Anticommutation bounds for Ising bonds with mixed axes on a polyhedron of 4 triangles, 6 quadrilaterals and 1 hexagon

With Pauli matrices X, Y, Z on 12 sites, H is the sum of
3XᵢXⱼ on i–j = 1–6, 1–12, 3–4, 3–10, 4–5, 5–6, 5–8, 7–11, 9–11, 10–11, 11–12
3ZᵢZⱼ on i–j = 2–11, 7–8, 7–9, 7–12, 8–9, 9–10
YᵢYⱼ on i–j = 1–2, 2–3, 4–9, 6–7
Bound its lowest eigenvalue E₀.

Bounds, including those on the stars' eigenvalues, are rounded outwards (lower ones down, upper ones up). Percentages come from the printed bounds.

The 21 terms alone give E₀ ≥ −17×3 − 4×1 = −55. If strings P anticommute in pairs, (Σ cP)² = Σ c². Split H into such groups, and add up their minima:
  3X₁X₆ + Y₁Y₂ ≥ −√10
  3X₁X₁₂ + 3Z₇Z₁₂ ≥ −√18
  3X₃X₄ + Y₂Y₃ ≥ −√10
  3X₃X₁₀ + 3Z₉Z₁₀ ≥ −√18
  3X₄X₅ ≥ −3
  3X₅X₆ ≥ −3
  3X₅X₈ + 3Z₇Z₈ ≥ −√18
  3X₇X₁₁ + 3Z₇Z₉ + Y₆Y₇ ≥ −√19
  3X₉X₁₁ + 3Z₈Z₉ + Y₄Y₉ ≥ −√19
  3X₁₀X₁₁ + 3Z₂Z₁₁ ≥ −√18
  3X₁₁X₁₂ ≥ −3
So E₀ ≥ −2×√10 − 4×√18 − 3×3 − 2×√19 ≥ −41.013.

Halving some terms between two groups does better:
  3X₁X₆ + Y₁Y₂ ≥ −√10
  3X₁X₁₂ + 1.5Z₇Z₁₂ ≥ −√11.25
  3X₃X₄ + Y₂Y₃ ≥ −√10
  3X₃X₁₀ + 3Z₉Z₁₀ ≥ −√18
  3X₄X₅ + 0.5Y₄Y₉ ≥ −√9.25
  3X₅X₆ + 0.5Y₆Y₇ ≥ −√9.25
  3X₅X₈ + 3Z₈Z₉ ≥ −√18
  3X₇X₁₁ + 3Z₇Z₈ + 0.5Y₆Y₇ ≥ −√18.25
  3X₉X₁₁ + 3Z₇Z₉ + 0.5Y₄Y₉ ≥ −√18.25
  3X₁₀X₁₁ + 3Z₂Z₁₁ ≥ −√18
  3X₁₁X₁₂ + 1.5Z₇Z₁₂ ≥ −√11.25
So E₀ ≥ −2×√10 − 2×√11.25 − 3×√18 − 2×√9.25 − 2×√18.25 ≥ −40.388.

Or split H into stars, each with half of each of one site's bonds. Their lowest eigenvalues are at least −3.042 for {1,3,4,6}, −1.803 for {2}, −4.5 for {5}, −4.77 for {7,9}, −3.355 for {8,10,12} and −6.185 for {11}, so E₀ ≥ −44.261.

From above, take a stabilizer state with X₁X₆ = X₁X₁₂ = X₃X₄ = X₃X₁₀ = X₄X₅ = X₅X₆ = X₅X₈ = X₇X₁₁ = X₉X₁₁ = X₁₀X₁₁ = −1. Then X₁₁X₁₂ = X₁X₆·X₁X₁₂·X₃X₄·X₃X₁₀·X₄X₅·X₅X₆·X₁₀X₁₁ = −1. The other 10 terms average 0, as each anticommutes with one of these (Z₂Z₁₁ with X₇X₁₁, Z₇Z₈ with X₅X₈, Z₇Z₉ with X₇X₁₁, Z₇Z₁₂ with X₁X₁₂, Z₈Z₉ with X₅X₈, Z₉Z₁₀ with X₃X₁₀, Y₁Y₂ with X₁X₆, Y₂Y₃ with X₃X₄, …). So E₀ ≤ −11×3 = −33.

A Lanczos vector on 4096 states certifies E₀ ≤ −36.13247. Relative to that upper bound, the groups are 12% off, the stars 22% and the stabilizer state 8.7%. A moment bound minimizes ⟨H⟩ requiring only ⟨O†O⟩ ≥ 0, for O in the span of 1 and:
  the 36 single Paulis (59 moments after symmetry): E₀ ≥ −50.501, 40% off
  the 21 terms, knowing only which anticommute (Lovász): E₀ ≥ −40.126, 11% off
  the terms, with their true products (104 moments): E₀ ≥ −37.661, 4.2% off
  + all strings on a site or bond (509 moments, 0.2 s): E₀ ≥ −36.564, 1.2% off
  + products of touching terms (865 moments, 0.6 s): E₀ ≥ −36.152, 0.054% off
  + products of any two terms (2680 moments, 13 s): E₀ ≥ −36.1327, <0.001% off

Uncertified means of each type of term:
term | Lovász | last relaxation | a ground state
XX | −0.838 | −0.920 | −0.920
ZZ | −0.651 | −0.292 | −0.292
YY | −0.194 | −0.130 | −0.130